Ground-state bootstrap of a tetrahedron of quartic oscillators

On the whole of ℝ⁴, with ħ = 1, H = ½(p_x² + p_y² + p_z² + p_w²) + V and
  V = 0.5(x² + y² + z² + w²) + 0.5(x⁴ + y⁴ + z⁴ + w⁴) + 2(xw + xy + xz + yw + yz + zw).
Bound the ground energy E₀ on both sides.

Bounds, including derived ones, are rounded outwards (lower ones down, upper ones up). Widths, growth factors and percentages come from the printed numbers, and keep two significant digits.

Expanded, V = 0.5x⁴ + 0.5y⁴ + 0.5z⁴ + 0.5w⁴ + 0.5x² + 2xy + 2xz + 2xw + 0.5y² + 2yz + 2yw + 0.5z² + 2zw + 0.5w². The ground state is invariant under (x, y, z, w) → (−x, −y, −z, −w), (z, w) → (w, z), (y, z) → (z, y) and (x, y) → (y, x). The partial derivatives of V are
  V_x = 2x³ + x + 2y + 2z + 2w
  V_y = 2y³ + 2x + y + 2z + 2w
  V_z = 2z³ + 2x + 2y + z + 2w
  V_w = 2w³ + 2x + 2y + 2z + w
Stationarity, ⟨[H, O]⟩ = 0, gives
  O = xp_x: ⟨p_x²⟩ = 2⟨x⁴⟩ + ⟨x²⟩ + 2⟨xy⟩ + 2⟨xz⟩ + 2⟨xw⟩
So E₀ = ⟨ε⟩, with ε = 1.5x⁴ + 1.5y⁴ + 1.5z⁴ + 1.5w⁴ + x² + 4xy + 4xz + 4xw + y² + 4yz + 4yw + z² + 4zw + w².

Every state has ⟨O†O⟩ ≥ 0, and the ground state also has ⟨O†[H, O]⟩ ≥ 0, as O cannot lower its energy. For O = ∂_x + W, with a polynomial W, these are ⟨P⟩ ≥ 0 and ⟨N⟩ ≥ 0, where
  P = xV_x + W² − W_x, N = ½V_xx − 2WV_x + 0.5|∇W|², and likewise in the other variables.

From below:
  O = ∂_x + 1.1x + 0.6y + 0.6z + 0.6w: P₁ = 2x⁴ + 2.21x² + 3.32xy + 3.32xz + 3.32xw + 0.36y² + 0.72yz + 0.72yw + 0.36z² + 0.72zw + 0.36w² − 1.1
  O = ∂_y + 0.6x + 1.1y + 0.6z + 0.6w: P₂ = 2y⁴ + 0.36x² + 3.32xy + 0.72xz + 0.72xw + 2.21y² + 3.32yz + 3.32yw + 0.36z² + 0.72zw + 0.36w² − 1.1
  O = ∂_z + 0.6x + 0.6y + 1.1z + 0.6w: P₃ = 2z⁴ + 0.36x² + 0.72xy + 3.32xz + 0.72xw + 0.36y² + 3.32yz + 0.72yw + 2.21z² + 3.32zw + 0.36w² − 1.1
  O = ∂_w + 0.6x + 0.6y + 0.6z + 1.1w: P₄ = 2w⁴ + 0.36x² + 0.72xy + 0.72xz + 3.32xw + 0.36y² + 0.72yz + 3.32yw + 0.36z² + 3.32zw + 2.21w² − 1.1
  ε − 0.5P₁ − 0.5P₂ − 0.5P₃ − 0.5P₄ = 0.5x⁴ + 0.5y⁴ + 0.5z⁴ + 0.5w⁴ − 0.645x² − 0.04xy − 0.04xz − 0.04xw − 0.645y² − 0.04yz − 0.04yw − 0.645z² − 0.04zw − 0.645w² + 2.2
This is 1.18 plus a sum of squares, whose exact Gram matrix has size 11.
Hence E₀ ≥ 1.18.

From above:
  O = ∂_x + 2.6x + 0.1y + 0.1z + 0.1w: N₅ = −10.4x⁴ − 0.4x³y − 0.4x³z − 0.4x³w − 2.2x² − 10.6xy − 10.6xz − 10.6xw − 0.4y² − 0.8yz − 0.8yw − 0.4z² − 0.8zw − 0.4w² + 3.895
  O = ∂_y + 0.1x + 2.6y + 0.1z + 0.1w: N₆ = −0.4xy³ − 10.4y⁴ − 0.4y³z − 0.4y³w − 0.4x² − 10.6xy − 0.8xz − 0.8xw − 2.2y² − 10.6yz − 10.6yw − 0.4z² − 0.8zw − 0.4w² + 3.895
  O = ∂_z + 0.1x + 0.1y + 2.6z + 0.1w: N₇ = −0.4xz³ − 0.4yz³ − 10.4z⁴ − 0.4z³w − 0.4x² − 0.8xy − 10.6xz − 0.8xw − 0.4y² − 10.6yz − 0.8yw − 2.2z² − 10.6zw − 0.4w² + 3.895
  O = ∂_w + 0.1x + 0.1y + 0.1z + 2.6w: N₈ = −0.4xw³ − 0.4yw³ − 0.4zw³ − 10.4w⁴ − 0.4x² − 0.8xy − 0.8xz − 10.6xw − 0.4y² − 0.8yz − 10.6yw − 0.4z² − 10.6zw − 2.2w² + 3.895
  −ε − 0.17N₅ − 0.17N₆ − 0.17N₇ − 0.17N₈ = 0.268x⁴ + 0.068x³y + 0.068x³z + 0.068x³w + 0.068xy³ + 0.068xz³ + 0.068xw³ + 0.268y⁴ + 0.068y³z + 0.068y³w + 0.068yz³ + 0.068yw³ + 0.268z⁴ + 0.068z³w + 0.068zw³ + 0.268w⁴ − 0.422x² − 0.124xy − 0.124xz − 0.124xw − 0.422y² − 0.124yz − 0.124yw − 0.422z² − 0.124zw − 0.422w² − 2.6486
This is −3.46 plus a sum of squares, whose exact Gram matrix has size 11.
Hence E₀ ≤ 3.46.

Give weight 1 to x, y, z and w and weight 2 to each momentum. Both conditions, for all O up to a total weight, and stationarity, for products of two such O, form a semidefinite program in the moments. Its least and greatest ⟨H⟩ bound E₀, and its duals are checked exactly. The width between the bounds is relative to the zero-point energy, E₀ − min V ≈ 2.79.

constraints | free moments | lower | upper | width | seconds
⟨V⟩ with position moments only | 7 | −0.5001 | none | — | 0.05
weight 2, without ⟨O†[H, O]⟩ ≥ 0 | 7 | 1.42 | none | — | 0.07
weight 2 (19 operators) | 7 | 1.42 | 3.25 | 0.66 | 0.1
weight 3 (55 operators) | 18 | 2.276 | 2.43 | 0.055 | 0.4
weight 4 (140 operators) | 40 | 2.28909 | 2.2923 | 0.0012 | 2
weight 5 (316 operators) | 83 | 2.2892400 | 2.289253 | 4.7×10⁻⁶ | 9
weight 6 (660 operators) | 161 | 2.28924125 | 2.28924136 | 3.9×10⁻⁸ | 130

Trial states give E₀ ≤ 2.79 (Hartree product) and E₀ ≤ 2.2892425 (15 oscillator states a variable). The bootstrap's upper bound passes the first at weight 3.

With constraints left out at weight 4, each bound's distance from the opposite end of the best interval, [2.28924125, 2.28924136], grows by the factor in brackets:

restriction | lower | upper
momenta appear in no product | 2.266 (×150) | 3.11 (×270)
no product of two momenta | 2.28844 (×5.3) | 2.2931 (×1.3)
no O above weight 2 mixes three variables | 2.28905 (×1.3) | 2.2927 (×1.1)
⟨O†O⟩ only without momenta | 1.84 (×3000) | 2.59 (×98)
⟨O†O⟩ only to weight 3 | 2.2798 (×62) | 2.354 (×21)

The same constraints bound other means. The further columns are uncertified.

mean of | certified at weight 4 | a loose optimum at weight 2, without ⟨O†[H, O]⟩ ≥ 0 | Hartree product state
x² | [0.4034, 0.4061] | 0.68 | 0.31
xy | [−0.08016, −0.07924] | −0.17 | 0 within 10⁻⁴
x⁴ | [0.4298, 0.4317] | 0.46 | 0.26
p_x² | [0.78766, 0.78866] | 0.58 | 0.83

The covariance of x and y is in [−0.08016, −0.07924], so they are anticorrelated. The variance of x is at least 0.403, so the dipole sum rule makes its polarizability at least 4 × 0.403² ≥ 0.649. A Gaussian with variances 0.3, 0.3, 0.3 and 0.3 gives E₀ ≤ 2.807, above the best upper bound by 19% of the zero-point energy.